Rydberg blockade on a 10-site patch of the triangular lattice, at detuning Δ = −1

10 atoms sit on a triangular grid of spacing 1 (dots are empty):
   1   2
 .   3   4
   5   6
 7   8   .
   9  10
A radius of 1.9 blockades 26 pairs. No such pair may be doubly excited. In units of half the Rabi frequency, H = −Σ σˣᵢ − Δk on the allowed configurations, where k counts excited atoms and Δ = −1. Bound the lowest energy E₀.

Bounds, including those on Hψ/ψ, ⟨k⟩ and the cliques' levels, are rounded outwards (lower ones down, upper ones up). Widths come from the printed bounds.

Keeping the blockade only inside the cliques {1,2}, {3,4,5,6}, {7,8,9,10} enlarges the space, which can only lower the energy. Each clique is then a superatom whose drive grows as √size, with lowest level −(−1 + √(1 + 4×4))/2 > −1.562 and −(−1 + √(1 + 4×2))/2 = −1, so E₀ ≥ −2×1.562 − 1 = −4.124.

Off-diagonal elements are ≤ 0, so E₀ ≥ min Hψ/ψ for any ψ > 0 (Barta). The N(k) configurations with k excitations leave at most F(k) atoms free to be excited. Take ψ = 0.42ᵏ. Then Hψ/ψ (last column) is lowest for an excited set that leaves the most free:
k | N | such a set | its free atoms | F | −k/0.42 + k − 0.42F ≥
0 | 1 | {} | {1…10} | 10 | −4.2
1 | 10 | {1} | {6…10} | 5 | −3.49
2 | 19 | {1,6} | {9} | 1 | −3.19
3 | 2 | {1,6,9} | {} | 0 | −4.15
So this ψ gives E₀ ≥ −4.20. From above, ψ = 0.35ᵏ weights the rows by N×0.1225ᵏ ≈ 1, 1.23, 0.285, 0.00368. The unrounded weights give ⟨k⟩ ≥ 0.718, so E₀ ≤ −(−1 + 2/0.35)⟨k⟩ ≤ −3.38.

Now let ψ be any function of k. Barta gives E₀ ≥ −3.66 if every ratio r(k) = ψ(k+1)/ψ(k) has F(k)r(k) ≤ 3.66 + k − k/r(k−1). Rounding each down:
  r(0) = 3.66/10 → 0.366
  r(1) = (3.66 + 1 − 1/0.366)/5 → 0.385
  r(2) = (3.66 + 2 − 2/0.385)/1 → 0.465
and finally 3.66 + 3 − 3/0.465 ≈ 0.21 ≥ 0. This is a tridiagonal eigenproblem with squared off-diagonals (k+1)F(k) = 10, 10, 3. Rayleigh's upper bound replaces F(k) by its mean (k+1)N(k+1)/N(k), giving 10, 2²×19/10 ≈ 7.60, 3²×2/19 ≈ 0.947.

Or each excited atom brings its own factor:
atoms | neighbours | factor | true occupation ≈
1, 2, 9, 10 | 1: {2,3,4,5} | 0.43 | 0.10
4, 7 | 4: {1,2,3,5,6} | 0.34 | 0.07
3, 8 | 3: {1,2,4,5,6,8} | 0.34 | 0.06
5, 6 | 5: {1,3,4,6,7,8,9} | 0.43 | 0.05
Of the 32 configurations, none is worse than the first of these three:
  {1,6,9} excited, none free: 3 − 3/0.43 ≥ −3.977
  none excited, all free: −6×0.43 − 4×0.34 ≥ −3.940
  {4,7} excited, none free: 2 − 2/0.34 ≥ −3.883
So E₀ ≥ −3.977, against −4.20 with one factor.

Barta's and Rayleigh's bounds, each optimized separately, with parameters counted after symmetry and widths relative to the 3.41852 that driving provably gains:
  ψ(k), from the two tridiagonal eigenvalues (3 parameters): [−3.6562, −3.3945], 7.7%
  a factor per excited atom (4 parameters): [−3.9403, −3.4111], 15%
  × a function of k (6 parameters): [−3.5190, −3.4146], 3.1%
  × a factor per free atom (9 parameters): [−3.4264, −3.4184], 0.23%
  × pair factors at distance 2 in the blockade graph (12 parameters): [−3.41853, −3.41852], <0.001%
  eigenvector (all 32 configurations): [−3.41853, −3.41852]

Eigenvectors also give E₀ ≥ −3.2385 at Δ = −1.25 and −3.613 at −0.75. By concavity in Δ, the ground state's ⟨k⟩ lies between 4(3.41852 − 3.2385) = 0.72008 and 4(3.613 − 3.41852) = 0.77792.